Enclosing the natural occupation numbers of 1,2-dithiolane

1,2-Dithiolane, C₃H₆S₂, has the SMILES C1CSSC1, whose order numbers its heavy atoms. The conformer taken has these (x, y, z) in Å and their images under x → −x: C1 (0, −0.39, 0.65), C2 (−1.23, 0.18, −0.06), S3 (−1.04, −0.09, −1.82), H on C1 (0, −1.48, 0.57), H on C1 (0, −0.12, 1.71), H on C2 (−1.34, 1.24, 0.16), H on C2 (−2.15, −0.34, 0.25). Ĥ is the Coulomb Hamiltonian of 8 electrons (48 more are frozen) in 8 orbitals: 11a″² 15a′² 16a′² 12a″² of Hartree–Fock (RHF) in cc-pVDZ, and the span of their 4 most occupied MP2 natural virtuals. Its rounded integrals define a finite-basis problem, not the continuum one. Energies are in mEh, with totals counted from E(RHF) = −912.159 Eh. The Fock levels are 11a″ −458, 15a′ −436, 16a′ −416, 12a″ −301, 13a″ 226, 14a″ 485, 17a′ 563 and 18a′ 672. Percentages are uncertified weights of vectors in excitations i → a of the RHF determinant (only the largest are listed).

ψ is the lowest of 900 ¹A′ states (in Cs), and n₁ ≥ … ≥ n₈ are the eigenvalues of its spin-summed one-electron density matrix. Given sharp floors L under its energy and β under the next level, bound them from the energies E and occupations of trial states φ: configuration interaction truncated by excitation rank. Bounds are rounded outwards. Widths are taken from the printed bounds; other table entries, intermediate steps and diagnostics use unrounded values.

As an exception, sums of occupations come from their rounded bounds. The margin (±) from Weyl's inequality is rounded up.

The second ¹A′ level (97% 12a″ → 13a″), rounded down, is β = 195. A verified Cholesky factorization of Ĥ − β plus a rank-one term proves that only ψ lies below it (this step needs the whole matrix, and is not timed below). A converged Temple bound gives L ≈ −34.531. By Eckart, the angle between φ and ψ has sin²θ ≤ (E − L)/(β − L). Half of any orbital's occupation is a probability, sin²α, and no measurement separates two states by more than their angle, so α moves by at most θ. By min–max this holds for each n_k.

CISD lies 0.68684 above L, so θ ≤ arcsin √(0.68684/229.531) < 0.05474. Its n₅ = 0.0195 has α = 0.0990, so ψ's lies between 2 sin²(0.0990 − θ) and 2 sin²(0.0990 + θ), in [0.003, 0.047]. Its n₄ = 1.9816 has α = 1.4748, so ψ's lies between 2 sin²(1.4748 − θ) and 2 sin²(1.4748 + θ), in [1.954, 1.997]. Weyl's inequality with the trace distance gives only n₅ = 0.0195 ± 0.110, which does not even prove it positive. The last column divides by the uncertified true n₅ = 0.0208.
φ | dimension | ms to find φ | E − L | θ ≤ | true θ (uncertified) | n₄ of φ | of ψ | n₅ of φ | of ψ | width/n₅
RHF | 1 | <0.1 | 34.5 | 0.399 | 0.17 | 2 | [1.699, 2] | 0 | [0, 0.301] | 14
CISD | 81 | 0.4 | 0.687 | 0.0548 | 0.017 | 1.9816 | [1.954, 1.997] | 0.0195 | [0.003, 0.047] | 2.1
CISDT | 289 | 3 | 0.532 | 0.0482 | 0.015 | 1.9814 | [1.958, 1.996] | 0.0198 | [0.005, 0.044] | 1.9
CISDTQ | 611 | 18 | 0.00465 | 0.00451 | 0.0012 | 1.9805 | [1.9787, 1.9823] | 0.0207 | [0.0189, 0.0227] | 0.18
CISDTQ5 | 819 | 52 | 0.00219 | 0.00310 | 0.00077 | 1.9805 | [1.9793, 1.9818] | 0.0208 | [0.0195, 0.0221] | 0.12

With CISDTQ5's θ ≤ 0.00310:
occupation | φ's natural orbital | in φ | α | in ψ
n₁ | 100% 11a″ | 1.9927 | 1.5103 | [1.9919, 1.9935]
n₂ | 100% 16a′ | 1.9906 | 1.5021 | [1.9897, 1.9915]
n₃ | 100% 12a″ | 1.9822 | 1.4764 | [1.9810, 1.9834]
n₄ | 100% 15a′ | 1.9805 | 1.4720 | [1.9793, 1.9818]
n₅ | 56% 13a″ | 0.0208 | 0.1020 | [0.0195, 0.0221]
n₆ | 99% 17a′ | 0.0120 | 0.0775 | [0.0110, 0.0130]
n₇ | 99% 18a′ | 0.0108 | 0.0735 | [0.0099, 0.0118]
n₈ | 56% 14a″ | 0.0104 | 0.0722 | [0.0095, 0.0114]

The weak occupations, from n₅ on, add up to [0.0499, 0.0583], while 8 less the others gives [0.0498, 0.0581]. No occupation is proved to lie between 0.02 and 1.98, a common rule for choosing active orbitals, and n₄ and n₅ remain undecided. Lowering L by 0.1 would widen n₅ to [0.013, 0.031], by 1 to [0.002, 0.056] and by 10 to [0, 0.184].